The best order of 6 unequal ions in a linear harmonic trap

6 classical particles move on the x axis: 3 of kind A (charge q = 1, trap energy 0.5x²), 1 of kind B (charge q = 2, trap energy 0.5x²), 1 of kind C (charge q = 4, trap energy 0.5x²) and 1 of kind D (charge q = 6, trap energy 0.5x²). A pair at distance r adds qq′/r. Find the order in the ground state, and enclose its energy E₀.

Bounds, including the cost of other orders, are rounded outwards (lower ones down, upper ones up), and the closest rival's energy down and its slack up. Percentages come from the printed bounds.

Clusters first. Write each trap energy as kx²/2. The k total 6, so Lagrange's identity bounds the trap energy below by Σ_pairs kk′r²/12, and each pair can be minimized alone.
pair | number | energy | best r | minimum
AA | 3 | (1/12)r² + 1/r | 1.817 | 0.8255
AB | 3 | (1/12)r² + 2/r | 2.289 | 1.3104
AC | 3 | (1/12)r² + 4/r | 2.884 | 2.0801
AD | 3 | (1/12)r² + 6/r | 3.302 | 2.7257
BC | 1 | (1/12)r² + 8/r | 3.634 | 3.3019
BD | 1 | (1/12)r² + 12/r | 4.16 | 4.3267
CD | 1 | (1/12)r² + 24/r | 5.241 | 6.8683
So E₀ ≥ 35.32. The sum of a triple's three such pair energies has the minimum (certified as below) AAA 2.763 (×1), AAB 3.736 (×3), AAC 5.277 (×3), AAD 6.569 (×3), BAC 6.900 (×3), BAD 8.542 (×3), CAD 11.751 (×3), CBD 15.069 (×1). Each pair lies in 4 triples, and dividing the total by 4 gives E₀ ≥ 36.53. The 15 clusters of 4, divided by 6, give 37.69. The 6 clusters of 5, divided by 4, give 38.84.

In a fixed order each pair energy is convex in x′ − x, so it lies above its tangent at trial positions, a constant force qq′/r². The particles then decouple. With G the net force on one from the others, minimizing kx²/2 − Gx gives E ≥ E_trial − Σ (kx − G)²/(2k) for that whole order. Take CBAAAD at −3.38, −1.36, −0.32, 0.43, 1.22, 3.41. For each later particle, a row gives the distance, the pair energy and the force on that particle.
C₁ | 2.02, 3.9604, 1.961 | 3.06, 1.30719, 0.427 | 3.81, 1.04987, 0.276 | 4.6, 0.86957, 0.189 | 6.79, 3.53461, 0.521
B₂ | 1.04, 1.92308, 1.849 | 1.79, 1.11732, 0.624 | 2.58, 0.77519, 0.3 | 4.77, 2.51572, 0.527
A₃ | 0.75, 1.33333, 1.778 | 1.54, 0.64935, 0.422 | 3.73, 1.60858, 0.431
A₄ | 0.79, 1.26582, 1.602 | 2.98, 2.01342, 0.676
A₅ | 2.19, 2.73973, 1.251
particle | G | kx | slack
C₁ | −3.374 | −3.38 | 1.8×10⁻⁵
B₂ | −1.339 | −1.36 | 0.00022
A₃ | −0.355 | −0.32 | 0.00061
A₄ | 0.4 | 0.43 | 0.00045
A₅ | 1.262 | 1.22 | 0.00088
D₆ | 3.406 | 3.41 | 8.0×10⁻⁶
The rows' pair energies sum to 10.72164 + 6.33131 + 3.59126 + 3.27924 + 2.73973, and the trap adds 13.33890. The minimum for CBAAAD is therefore in [39.9998, 40.0021].

trial for CBAAAD | lower | upper | gap/E₀
equal spacing 1.4 from −3.5, matched to the equilibrium | 20 | 44 | 60%
equilibrium rounded to 0.1 | 39.76 | 40.02 | 0.65%
equilibrium rounded to 0.01 | 39.9998 | 40.0021 | 0.0057%
equilibrium rounded to 0.001 | 40.0018565 | 40.0018584 | 4.7×10⁻⁶%
Measured from the final upper bound, the cluster bounds leave 12%, 8.7%, 5.8% and 2.9%.

The closest rival, CAAABD, taken at −3.14, −1.35, −0.56, 0.19, 1.22, 3.64, has the unbalanced forces −0.013, 0.031, 0.014, −0.019, −0.029, 0.016, so it can't go below its energy less its slack, 40.166 − 0.002 = 40.164. Certifying all 60 orders (up to reflection) at their equilibria, in interval arithmetic, took 0.09 s. The table has the lowest 14 and the highest two.
rank | order | spacings | E, at least
1 | CBAAAD | 2.02, 1.03, 0.75, 0.80, 2.19 | 40.0018579
2 | CAAABD | 1.80, 0.79, 0.75, 1.03, 2.43 | 40.166
3 | CABAAD | 1.80, 0.99, 0.96, 0.80, 2.19 | 40.458
4 | CAABAD | 1.80, 0.79, 0.95, 1.00, 2.20 | 40.511
5 | BCAAAD | 1.73, 1.38, 0.76, 0.80, 2.20 | 42.43
6 | BAAACD | 1.24, 0.76, 0.73, 1.32, 2.82 | 43.60
7 | ACAABD | 1.23, 1.39, 0.76, 1.04, 2.43 | 43.81
8 | BACAAD | 1.24, 1.21, 1.27, 0.81, 2.22 | 43.92
9 | ACABAD | 1.23, 1.40, 0.98, 0.99, 2.20 | 44.25
10 | BAACAD | 1.23, 0.76, 1.21, 1.30, 2.25 | 44.30
11 | ACBAAD | 1.21, 1.63, 0.96, 0.79, 2.20 | 44.33
12 | BDAAAC | 1.95, 1.63, 0.76, 0.79, 1.81 | 44.62
13 | ABAACD | 0.99, 1.01, 0.74, 1.32, 2.82 | 45.01
14 | ADAABC | 1.41, 1.66, 0.77, 1.04, 2.01 | 45.50
59 | AADCBA | 0.80, 1.29, 2.20, 1.45, 0.92 | 55.22
60 | AACDBA | 0.79, 1.09, 2.18, 1.68, 0.92 | 55.46
The first equilibrium's energy is at most 40.0018580. So 40.0018579 ≤ E₀ ≤ 40.0018580, and the ground state is CBAAAD. Any inequivalent order costs at least 0.16 more, about 0.40% of E₀.